Anisotropic chiral Rabi model: second level of a sector

A doublet (σz = ±1, σ₊ = σ₋† = |↑⟩⟨↓|) couples to untruncated oscillators a and b. In units of a's quantum,
H = a†a + 0.5b†b + σz + 1.5(aσ₊ + a†σ₋) + 0.2(b†σ₊ + bσ₋).
Enclose the second-lowest eigenvalue E among the states that H connects to |0,0,↓⟩ (no quanta in a, none in b).

Bounds are rounded outwards (lower ones down, upper ones up). Gaps and percentage errors come from the printed numbers.

aσ₊ annihilates |0,0,↓⟩, and b†σ₊ and a†σ₋ alternately generate |0,0,↓⟩, |0,1,↑⟩, |1,1,↓⟩, |1,2,↑⟩, |2,2,↓⟩, …. In this chain d(n) = ⟨n|H|n⟩ and β(n) = ⟨n−1|H|n⟩², counting sites from 0.
|j,j,↓⟩: d(2j) = j + 0.5j − 1 = 1.5j − 1, β(2j) = 2.25j.
|j,j+1,↑⟩: d(2j+1) = j + 0.5(j+1) + 1 = 1.5j + 1.5, β(2j+1) = 0.04(j+1).
Thus d = −1, 1.5, 0.5, 3, 2, 4.5, 3.5, 6, … and β = 0, 0.04, 2.25, 0.08, 4.5, 0.12, 6.75, 0.16, ….

For any weight q > 0, a link can lower the energy by at most qψ(n)² + (β/q)ψ(n−1)², by a completed square. So H ≥ diag R, with R(n) = d(n) − q(n) − β(n+1)/q(n+1) and q(0) = 0. For the tail, q(2j) = 1.25j and q(2j+1) = 0.8(j+1) give
R(2j) = 1.5j − 1 − 1.25j − 0.05 = 0.25j − 1.05,
R(2j+1) = 1.5j + 1.5 − 0.8(j+1) − 1.8 = 0.7j − 1.1.
Beyond site 5, R(n) ≥ R(6) = −0.3 ≥ x = −0.58, so there the pivots of H − x, eliminated inwards by p(n) = d(n) − x − β(n+1)/p(n+1), are at least q(n). From q(6) = 3.75, rounding down:
p(5): 5.08 − 6.75/3.75 → 3.28
p(4): 2.58 − 0.12/3.28 → 2.543
p(3): 3.58 − 4.5/2.543 → 1.81
p(2): 1.08 − 0.08/1.81 → 1.035
p(1): 2.08 − 2.25/1.035 → −0.094
p(0): −0.42 + 0.04/0.094 → 0.005
With one negative pivot, Sylvester's law of inertia allows at most one level below x, so E ≥ −0.58.

Cutting the chain after site 5 can only raise each level (Ritz). At x = −0.578, rounding up:
p(5): 5.078 → 5.078
p(4): 2.578 − 0.12/5.078 → 2.555
p(3): 3.578 − 4.5/2.555 → 1.817
p(2): 1.078 − 0.08/1.817 → 1.034
p(1): 2.078 − 2.25/1.034 → −0.098
p(0): −0.422 + 0.04/0.098 → −0.013
Two are negative, so E < −0.578.

Likewise, with more digits and enough sites to converge, for levels 1 to 3:
level | uncoupled | lower | upper
1 | −1 | −1.0383 | −1.0382
2 | 0.5 | −0.5791 | −0.5790
3 | 1.5 | 0.3029 | 0.3030
Levels 1 and 2 stay at least 0.459 apart.

Levels 1 to 3 have the mean spacing D ≈ 0.671. Each row is a separate certificate, whose pivots keep more digits than the worked ones.
last site kept | lower (pivots) | upper (chain cut there) | gap/D | time
1 | −0.80 (tail) | 1.52 | 3.5 | 5 ms
2 | −0.583 | −0.551 | 0.048 | 5 ms
3 | −0.580 | −0.565 | 0.022 | 5 ms
5 | −0.57911 | −0.57897 | 2.1e-4 | 4 ms
6 | −0.5790942 | −0.5790919 | 3.4e-6 | 3 ms
8 | −0.5790933370 | −0.5790933327 | 6.4e-9 | 3 ms
(tail): set by the least R further out.

The uncertified eigenvector's largest weights are 61.5% on |1,1,↓⟩, 29.3% on |0,1,↑⟩ and 6.6% on |0,0,↓⟩, with ⟨a†a⟩ ≈ 0.652, ⟨b†b⟩ ≈ 0.960 and ⟨σz⟩ ≈ −0.384. Second-order perturbation theory about site 2 gives 0.5 − 2.25/1 − 0.08/2.5 ≈ −1.782, which is too low by 179% of D.